Is the CCSD density matrix that of any state? Fluorine azide (FNNN) with N2–N3 at 2.3 Å, (8e, 8o)

The model geometry is planar Cs, with these bond lengths in Å: N1–F 1.35; N1–N2 1.24; N2–N3 1.13. Angles: N1–N2–N3 180°, F–N1–N2 113°. From there N2–N3 is set to 2.3 Å, the pieces moving rigidly. H is the Coulomb Hamiltonian of 8 electrons in the 8 natural orbitals of a ¹A′ CASSCF/cc-pVDZ solution, with 11 inner orbitals (9 a′, 2 a″) kept full. This finite model is defined by its integrals in double precision, and its lower bounds say nothing about the continuum.

Orbitals (Cs labels; main atomic weights):
1 (a′): on N2; N2 2s 59%, N2 2p 36%
2 (a′): σ(N1–F); F 2p 57%, N1 2p 36%
3 (a″): N3 2pπ
4 (a′): in-plane π(N2–N3); N3 2p 49%, N2 2p 44%
5 (a′): in-plane π*(N2–N3); N3 2p 51%, N2 2p 42%
6 (a′): N3 2p
7 (a′): σ*(N1–F); N1 2p 48%, F 2p 29%
8 (a″): π*(N1–N2); N2 2p 44%, N1 2p 36%, non-valence 18%

The determinant Φ with occupations |22220000⟩ lies at −262.2639 hartree. E is H's lowest singlet eigenvalue, in millihartree (mEh) from there, and −E will be called the correlation energy. Which positivity conditions do the CCSD moments break, and does that take the CCSD energy below E?

Energy bounds are rounded outwards (lower ones down, upper ones up), and the Hartree–Fock, MP2, CCSD and CCSD(T) energies towards E. The bounds' gaps, and the percentages that follow, come from the printed numbers.

⟨H⟩ is linear in the one- and two-electron density matrices (the moments), so its minimum under conditions that every state obeys is a lower bound, here certified in interval arithmetic. The minimizing moments are called the optimum. With annihilators a, occupations n = a†a and their total N, ⟨B†B⟩ ≥ 0 for any linear combination B of monomials aa (D), a†a† (Q) or a†a (G). For aaa (T1) or a†aa (T2), the three-electron terms cancel in ⟨B†B + BB†⟩ ≥ 0. The moments are spin-invariant, and obey the sum rules ⟨X(N − 8)⟩ = ⟨XS_z⟩ = 0 for X = 1 or a†a.

Full CI (924 ¹A′ functions) gives a state Ψ with the leading weights |22220000⟩ 0.421, |22202000⟩ 0.285, |22020200⟩ 0.151, |22002200⟩ 0.109, |20220020⟩ 0.0066, |20202020⟩ 0.0045. Another singlet lies only about 3.3 mEh higher, so an optimum may resemble a mixture of states more than Ψ. Ψ proves E ≤ −257.529 and is numerically exact, so a lower bound's gap to that is its own slack. MP2, CCSD (iterated from the CISD amplitudes) and CCSD(T) are floating-point values for the same H, on the restricted Hartree–Fock solution that Φ relaxes to. Its HOMO–LUMO gap is 0.25 hartree. In mEh from Φ, it lies at −4.380, MP2 at −146.287, CCSD at −253.977 and CCSD(T) at −258.766.

The CCSD moments are symmetrized matrix elements between its left (Λ) and right states. They obey the sum rules and give its energy, but since the two states differ, squares need not be positive. Like the optima, they are uncertified. In this selection, n with no arrow counts both spins.
rounded mean of | Ψ | CCSD | DQG+T1+T2 | DQG
n₁ | 1.986 | 1.989 | 1.985 | 1.975
n₂ | 1.959 | 1.959 | 1.959 | 1.957
n₃ | 1.460 | 1.491 | 1.457 | 1.430
n₄ | 1.184 | 1.167 | 1.189 | 1.249
n₅ | 0.819 | 0.836 | 0.815 | 0.803
n₆ | 0.541 | 0.506 | 0.542 | 0.522
n₇ | 0.041 | 0.040 | 0.041 | 0.043
n₈ | 0.011 | 0.011 | 0.012 | 0.021
a†₅↑a†₅↓a₄↓a₄↑ | −0.484 | −0.483 | −0.480 | −0.422
a†₆↑a†₆↓a₃↓a₃↑ | −0.441 | −0.428 | −0.437 | −0.372
a†₇↑a†₇↓a₂↓a₂↑ | −0.122 | −0.123 | −0.122 | −0.128

An eigenvalue is the least value of a condition's mean square over B with coefficients of norm 1. For the CCSD moments:
condition | eigenvalue | its operator B
D | −0.0078 | 0.68 a₆↓a₆↑ − 0.42 a₆↓a₅↑ + 0.42 a₆↑a₅↓ + 0.33 a₃↓a₃↑ − 0.21 a₅↓a₅↑ + …
Q | −0.0033 | 0.45 a†₄↑a†₄↓ − 0.44 a†₃↑a†₃↓ + 0.41 a†₅↑a†₅↓ − 0.40 a†₄↑a†₅↓ + 0.40 a†₄↓a†₅↑ + …
G | −0.0063 | 0.51 a†₃↑a₅↑ + 0.51 a†₃↓a₅↓ − 0.43 a†₃↑a₆↑ − 0.43 a†₃↓a₆↓ − 0.21 a†₆↑a₃↑ + …
T1 | −0.032 | 0.70 a₄↓a₄↑a₃↑ + 0.53 a₅↓a₅↑a₃↑ + 0.25 a₆↓a₄↑a₃↑ − 0.25 a₆↑a₄↓a₃↑ − 0.16 a₅↑a₄↓a₃↑ + …
T2 | −0.10 | 0.57 a†₄↓a₅↓a₅↑ − 0.44 n₅↓a₄↑ − 0.44 n₅↑a₄↑ + 0.38 n₄↓a₄↑ − 0.18 n₆↑a₄↑ + …

CCSD violates D, for example on orbitals 3 [N3 2pπ], 5 [in-plane π*(N2–N3)] and 6 [N3 2p]. Take B₁ = a₃↓a₃↑, B₂ = a₆↓a₆↑ and B₃ = a₆↓a₅↑.
rounded mean of | Ψ | CCSD
B₁†B₁ = n₃↑n₃↓ | 0.7297 | 0.7453
B₂†B₂ = n₆↑n₆↓ | 0.2674 | 0.2447
B₃†B₃ = n₅↑n₆↓ | 0.1148 | 0.0079
B₁†B₂ = a†₃↑a†₃↓a₆↓a₆↑ | −0.4406 | −0.4280
B₁†B₃ = a†₃↑a†₃↓a₆↓a₅↑ | −0.0315 | −0.0543
B₂†B₃ = n₆↓a†₆↑a₅↑ | 0.0136 | 0.0367
For B = B₁ + 2B₂ − B₃, the last column gives ⟨B†B⟩ = 0.7453 + 4×0.2447 + 0.0079 − 4×0.4280 + 2×0.0543 − 4×0.0367 = −0.0182, against 0.1603 in Ψ.

CCSD violates Q, for example on orbitals 3 [N3 2pπ] and 4 [in-plane π(N2–N3)]. For B = a†₃↑a†₄↑, B†B = (1−n₃↑)(1−n₄↑) = 1 − n₃↑ − n₄↑ + n₃↑n₄↑ has the mean 0.1121 in Ψ, but −0.0012 in CCSD.

CCSD violates G, for example on orbitals 3 [N3 2pπ], 5 [in-plane π*(N2–N3)] and 6 [N3 2p]. Take B₁ = a†₃↑a₆↓ and B₂ = a†₃↑a₅↓.
rounded mean of | Ψ | CCSD
B₁†B₁ = (1−n₃↑)n₆↓ = n₆↓ − n₃↑n₆↓ | 0.2687 | 0.2499
B₂†B₂ = (1−n₃↑)n₅↓ = n₅↓ − n₃↑n₅↓ | 0.1136 | 0.0035
B₁†B₂ = (1 − n₃↑)a†₆↓a₅↓ | 0.0140 | 0.0355
In the last column the cross term's size exceeds the Cauchy–Schwarz limit √(0.2499×0.0035) = 0.0296. For B = B₁ − 6B₂, ⟨B†B⟩ = 0.2499 + 36×0.0035 − 12×0.0355 = −0.0501, against 4.1903 in Ψ.

CCSD violates T1, for example on orbitals 3 [N3 2pπ], 4 [in-plane π(N2–N3)] and 5 [in-plane π*(N2–N3)]. Take B₁ = a₅↓a₅↑a₃↑ and B₂ = a₄↓a₄↑a₃↑ (braces are anticommutators).
rounded mean of | Ψ | CCSD
{B₁†, B₁} = n₃↑n₅↑n₅↓ + (1−n₃↑)(1−n₅↑)(1−n₅↓) = 1 − n₃↑ − n₅↑ − n₅↓ + n₃↑n₅↑ + n₃↑n₅↓ + n₅↑n₅↓ | 0.447 | 0.652
{B₂†, B₂} = n₃↑n₄↑n₄↓ + (1−n₃↑)(1−n₄↑)(1−n₄↓) | 0.542 | 0.323
{B₁†, B₂} = [n₃↑ + (1−n₃↑)]a†₅↑a†₅↓a₄↓a₄↑ = a†₅↑a†₅↓a₄↓a₄↑ | −0.484 | −0.483
In the last column the cross term's size exceeds the Cauchy–Schwarz limit √(0.652×0.323) = 0.459. For B = 2B₁ + 3B₂, ⟨B†B + BB†⟩ = 4×0.652 + 9×0.323 − 12×0.483 = −0.281, against 0.858 in Ψ.

CCSD violates T2, for example on orbitals 4 [in-plane π(N2–N3)], 5 [in-plane π*(N2–N3)] and 6 [N3 2p]. Take B₁ = a†₅↓a₆↑a₄↓ and B₂ = a†₄↑a₆↑a₅↑.
rounded mean of | Ψ | CCSD
{B₁†, B₁} = n₄↓(1−n₅↓)n₆↑ + (1−n₄↓)n₅↓(1−n₆↑) = n₅↓ − n₄↓n₅↓ + n₄↓n₆↑ − n₅↓n₆↑ | 0.447 | 0.653
{B₂†, B₂} = (1−n₄↑)n₅↑n₆↑ + n₄↑(1−n₅↑)(1−n₆↑) | 0.543 | 0.324
{B₁†, B₂} = [n₆↑ + (1−n₆↑)]a†₄↑a†₄↓a₅↓a₅↑ = a†₄↑a†₄↓a₅↓a₅↑ | −0.484 | −0.483
In the last column the cross term's size exceeds the Cauchy–Schwarz limit √(0.653×0.324) = 0.460. For B = 2B₁ + 3B₂, ⟨B†B + BB†⟩ = 4×0.653 + 9×0.324 − 12×0.483 = −0.268, against 0.867 in Ψ.

The lower bounds L are:
conditions | L | gap over −E | seconds
DQ | −2296.199 | 792% | 0.6
DQG | −266.715 | 3.6% | 0.6
DQG+T1 | −260.683 | 1.2% | 1.7
DQG+T1+T2 | −257.957 | 0.17% | 11
Each comes with an identity ⟨H⟩ − L = a sum of squares, which holds for any moments that obey the sum rules. Split by condition, the certificates found give, in mEh:
certificate | moments | D | Q | G | T1 | T2 | rounding | ⟨H⟩ − L
DQ | Ψ | 1019.007 | 1019.662 | – | – | – | 0.001 | 2038.670
DQ | CCSD | 1018.830 | 1023.393 | – | – | – | −0.001 | 2042.222
DQG | Ψ | 0.867 | 2.562 | 5.756 | – | – | 0.001 | 9.186
DQG | CCSD | 0.985 | 2.857 | 8.896 | – | – | 0.000 | 12.738
DQG+T1 | Ψ | 0.061 | 0.213 | 1.114 | 1.765 | – | 0.001 | 3.154
DQG+T1 | CCSD | 0.187 | 0.366 | 2.857 | 3.296 | – | 0.000 | 6.706
DQG+T1+T2 | Ψ | 0.006 | 0.030 | 0.018 | 0.032 | 0.342 | 0.000 | 0.428
DQG+T1+T2 | CCSD | 0.081 | 0.296 | 0.164 | 0.132 | 3.307 | 0.000 | 3.980

CCSD is at least 3.552 mEh above E (about 1.4% of −E), although no state has its moments. Only DQG+T1+T2 shows that CCSD(T) is below E, and puts it at least 0.809 mEh below (about 0.31% of −E). MP2 is at least 111.242 mEh above E (about 43% of −E).